Two proposed lower bounds for three attracting masses, 2, 3 and 7

In the 3D continuum (ħ = 1), three particles with masses 2, 3 and 7 have
H = p₁²/4 + p₂²/6 + p₃²/14 − 1/r₁₂ − 5/r₁₃ − 1/r₂₃.
E is the bottom of the spectrum at zero total momentum.
Test these claims.
(a) With reduced masses 1.2, 14/9 and 2.1, no pair can lie below its own ground state, so E ≥ −0.6 − 175/9 − 1.05.
(b) E is concave in the inverse masses and couplings, so they may be replaced by their means, 41/126 and 7/3. Hall and Post's bound then gives E ≥ −(9/8)·(7/3)²/(41/126).

Final and intermediate bounds are rounded outwards (lower ones down, upper ones up) unless marked otherwise, with their coefficients rounded in the safe direction. The gap comes from the printed bounds.

1. A trial state. Any state's mean energy bounds E from above. Put r₁₂ = x + y, r₁₃ = x + z, r₂₃ = y + z, with volume r₁₂r₁₃r₂₃ dx dy dz. For the weight exp(−αx − βy − γz), let Π = αβγ. In units of 1/Π³, the overlap (the integral of 1) is 2(α + β + γ)(αβ + αγ + βγ) − 4Π, and the integral of 1/r₁₂ is 2α²β² + (α + β + γ)Π. By parts, ψ = e^(−F) has ⟨p²⟩ = ⟨∇²F⟩/2. Take ψ = exp(−r₁₂/2 − 3r₁₃ − r₂₃).
ψ² has (α, β, γ) = (7, 3, 8), Π = 168 and overlap 2·18·101 − 4·168 = 2964. 1/r₁₂ gives 2·21² + 3024 = 3906, 1/r₁₃ gives 2·56² + 3024 = 9296 and 1/r₂₃ gives 2·24² + 3024 = 4176.
Then p₁² gives (1/2)·3906 + 3·9296 = 29841, p₂² gives (1/2)·3906 + 4176 = 6129 and p₃² gives 3·9296 + 4176 = 32064. The kinetic energy is (1/4)·29841 + (1/6)·6129 + (1/14)·32064 = 301617/28 and the net attraction is 3906 + 5·9296 + 4176 = 54562.
Multiplying the exponents by λ gives ⟨H⟩ ≤ 3.6343λ² − 18.408λ. At λ ≈ 2.533, E ≤ −18.408²/(4·3.6343) ≤ −23.30.

2. A bound that holds. Each of these momenta is conjugate to its pair's separation, and is squared using p₁ + p₂ + p₃ = 0:
k₁₂ = p₁/5 − 0.8p₂, k₁₂² = p₁²/5 + 0.8p₂² − 0.16p₃²
k₁₃ = 3p₁/4 − p₃/4, k₁₃² = 3p₁²/4 − 3p₂²/16 + p₃²/4
k₂₃ = 0.9p₂ − p₃/10, k₂₃² = −0.09p₁² + 0.9p₂² + p₃²/10
The kinetic energy is at least 0.132k₁₂² + 0.314k₁₃² + 0.133k₂₃², term by term:
p₁²: 0.2·0.132 + (3/4)·0.314 − 0.09·0.133 ≤ 1/4
p₂²: 0.8·0.132 − (3/16)·0.314 + 0.9·0.133 ≤ 1/6
p₃²: −0.16·0.132 + (1/4)·0.314 + 0.1·0.133 ≤ 1/14
As ak² − g/r ≥ −g²/(4a), E ≥ −(1/0.132 + 25/0.314 + 1/0.133)/4 ≥ −23.68.

3. The claims.
(a) comes to −21.10 (rounded down), and is false: the trial state lies at least 2.2 below it. At zero total momentum the pairs' kinetic energies add up to the total only with the weights (mᵢ + mⱼ)/12, which are 5/12, 3/4 and 5/6.
(b) comes to −18.83 (rounded down), and is false: the trial state lies at least 4.47 below it. Concavity runs the other way: the symmetric system is the mean of the six relabellings of this one, so its energy is at least E.

Result: −23.68 ≤ E ≤ −23.30. The gap is 1.6% of the trial state's total binding, 23.30.